A particle in a polyiamond of 21 triangles

·· ·· ·· ▲A ·· ▲B ·· ··
·· ▼C ▲D ▼E ▲F ▼G ▲H ··
▼I ▲J ▼K ▲L ▼M ▲N ▼O ▲P
·· ▼Q ·· ▼R ▲S ▼T ·· ▼U

These equilateral triangles of side 1 are joined along their common edges. Bound the lowest eigenvalue λ₁ of the continuum −∇² with hard walls. Is the uncorrected Crouzeix–Raviart level a lower bound?

Bounds are rounded outwards (lower ones down, upper ones up), and the tabulated levels μ are rounded down. Gaps and percentages come from the printed numbers.

The area is 21√3/4, so Faber–Krahn gives λ₁ ≥ 1.998. Along the three lattice directions, chord lengths ℓ are at most (4, 3, 3) in K, L, M, N and O; (3, 3, 3) in D, E, F, G and H; (4, 3, 2) in J. Each chord costs at least π²/ℓ², |∇ψ|² is 2/3 of the three squared derivatives' sum, and no triangle, listed or not, has a smaller Σ1/ℓ² than the first, so λ₁ ≥ (2π²/3)(1/16 + 1/9 + 1/9) ≥ 1.873.

Crouzeix–Raviart functions are linear on each triangle and match only at edge midpoints. Their lowest level μ obeys μu = 16u − 4s, where s sums u over the other edges of an edge's two triangles. By Collatz–Wielandt, the largest s/u for any positive u on the 23 inner edges bounds μ from below:

edge | u | s | s/u ≤
AE | 44 | 69 + 82 = 151 | 3.432
BG | 34 | 74 + 43 = 117 | 3.442
CD | 41 | 69 + 72 = 141 | 3.440
DE | 69 | 44 + 41 + 72 + 82 = 239 | 3.464
DK | 72 | 41 + 69 + 58 + 81 = 249 | 3.459
EF | 82 | 44 + 69 + 74 + 97 = 284 | 3.464
FG | 74 | 34 + 82 + 97 + 43 = 256 | 3.460
FM | 97 | 82 + 74 + 93 + 86 = 335 | 3.454
GH | 43 | 34 + 74 + 39 = 147 | 3.419
HO | 39 | 43 + 59 + 31 = 133 | 3.411
IJ | 24 | 58 + 24 = 82 | 3.417
JK | 58 | 72 + 24 + 24 + 81 = 201 | 3.466
JQ | 24 | 24 + 58 = 82 | 3.417
KL | 81 | 72 + 58 + 93 + 57 = 280 | 3.457
LM | 93 | 97 + 81 + 57 + 86 = 321 | 3.452
LR | 57 | 81 + 93 + 23 = 197 | 3.457
MN | 86 | 97 + 93 + 59 + 48 = 297 | 3.454
NO | 59 | 39 + 86 + 48 + 31 = 204 | 3.458
NT | 48 | 86 + 59 + 21 = 166 | 3.459
OP | 31 | 39 + 59 + 9 = 107 | 3.452
PU | 9 | 31 | 3.445
RS | 23 | 57 + 21 = 78 | 3.392
ST | 21 | 48 + 23 = 71 | 3.381

So μ ≥ 16 − 4×201/58 = 62/29, from JK. Liu's bound 1/λ₁ ≤ 1/μ + (0.1893h)² allows for what such functions miss on triangles of side h. With h = 1 it gives λ₁ ≥ 1.985. From above, take a continuous piecewise linear ψ with these values on the lattice with h = 1/2, where dots lie on the wall:

                 ·       ·
               ·   ·   ·   ·
     ·   ·   ·   5   ·   4   ·
       ·   4  10  13  12   8   ·
 ·   ·   ·  10  17  19  16   8   ·
   ·   1   5  12  18  18  11   4   ·
     ·   1   ·  10  14  10   ·   1   ·
       ·   ·   ·   6   6   ·   ·   ·
         ·       ·   ·   ·       ·

With Σψ² = 3029 and Σψψ′ = 7435 over neighbouring pairs, λ₁ ≤ 32(9087 − 7435)/(9087 + 7435) ≤ 3.200. On finer meshes, the same two methods give:

h | edges | μ | lower | upper | gap/upper | time
1/2 | 109 | 2.568 | 2.510 | 3.193 | 21% | 10 ms
1/4 | 470 | 2.720 | 2.703 | 2.956 | 8.6% | 30 ms
1/8 | 1948 | 2.78177 | 2.7774 | 2.8757 | 3.4% | 60 ms
1/16 | 7928 | 2.80725 | 2.8061 | 2.8459 | 1.4% | 0.5 s (also bounding λ₂ to λ₅)

Given λ₂ ≥ 6.2 from the last mesh, Lehmann–Goerisch with 2229 quartic functions narrows this to 2.82579 ≤ λ₁ ≤ 2.82596.

At h = 1, μ ≈ 2.189. With λ₁ ≈ 2.8259, and from h = 1 to 1/16, μ/λ₁ − 1 is −23%, −9.1%, −3.7%, −1.6% and −0.66%. So μ isn't seen to exceed λ₁ on these meshes, though only Liu's term guarantees a bound. That term accounts for 18% of the slack at h = 1/2 and 5.8% at 1/16.